Frustrating spins 1/2 on a polyhedron of 10 triangles and 1 quadrilateral

All 8 sites have spin s = 1/2. H = Σ J Sᵢ·Sⱼ over 17 bonds:
J = 1 on 1–3, 1–8, 2–3, 2–8, 3–4, 4–6, 5–6, 5–8, 6–7, 7–8
J = x on 1–2, 2–4, 3–6, 3–8, 4–5, 5–7, 6–8
As x rises from 0, bound the first point x* at which the ground state's total spin changes.

Bounds are rounded outwards (lower ones down, upper ones up), and the intercepts and slopes of the states' lines are rounded up. Percentages come from the printed bounds.

Write H = A + xB. For x ≤ 0, Lieb–Mattis applies to the sublattices {1,2,4,5,7} and {3,6,8}, of spins 5×1/2 = 5/2 and 3×1/2 = 3/2, so S = 1. Let E be the lowest energy with S = 1, and F that of the other 4 sectors. Certified diagonalization (<0.1 s) gives, at x = 0:
S | multiplets | energy ≥ | slope ⟨B⟩ ≤
0 | 14 | −3.001 | 0.195
1 | 28 | −3.874 | 1.525
2 | 20 | −2.427 | 1.519
3 | 7 | −0.281 | 1.546
4 | 1 | 2.499 | 1.751

Split B into solvable pieces, with S(…) summing spins:
  S₂·S(1,4) ≥ −(1/2)×(1 + 1) = −1; likewise S₅·S(4,7)
  0.5 S(3,6,8)² ≥ 0.5×(1/2)×(3/2) = 0.375
Subtract the squares' s(s+1) terms, 1.5×0.75 = 1.125. So B ≥ −2×1 + 0.375 − 1.125 = −2.75. By Weyl, F ≥ −3.001 − 2.75x while E's state at x = 0 gives E ≤ −3.873 + 1.525x, so x* ≥ 0.872/4.275 ≥ 0.203.

E and F are concave, so they lie above their chords and below their states' lines ⟨A⟩ + x⟨B⟩. The spin holds while one of E's lines is under F's chords, and has changed once one of F's lines is under E's chords. A coarse scan first finds the spin changed at x = 0.5, so start there.
x = 0.5: E ≥ −3.16 with line −3.804 + 1.29x, and F ≥ −3.194 (S = 0) with line −2.815 − 0.755x.
  −3.804 + 1.29x minus F's chord is −0.803 at 0 and 0.035 at 0.5, so x* ≥ 0.5×0.803/0.838 ≥ 0.4791.
  −2.815 − 0.755x minus E's chord is 1.059 at 0 and −0.0325 at 0.5, so x* ≤ 0.5×1.059/1.0915 ≤ 0.4852.
x = 0.482: E ≥ −3.1829 with line −3.8112 + 1.3038x, and F ≥ −3.1802 (S = 0) with line −2.8287 − 0.7292x.
  [0, 0.482] is safe: at worst, at 0.482, −3.182 < −3.181.
  −3.8112 + 1.3038x minus F's chord is −0.0025684 at 0.482 and 0.0347 at 0.5, so x* ≥ 0.482 + 0.018×0.0025684/0.0372684 ≥ 0.4832.
  −2.8287 − 0.7292x minus E's chord is 0.0027256 at 0.482 and −0.0333 at 0.5, so x* ≤ 0.482 + 0.018×0.0027256/0.0360256 ≤ 0.4834.

So 0.4832 ≤ x* ≤ 0.4834. The width is 0.041% of the lower end, and Weyl's bound reached 42% of that end. To first order in x, S = 0 would cross at (−3.001 + 3.874)/(1.525 − 0.195) ≈ 0.656. Classical spins start to cant near 0.460. Further diagonalization finds a ground state with S = 0 at x = 0.485, 0.5, 1, 1.5, 2, 3, 5 and 10.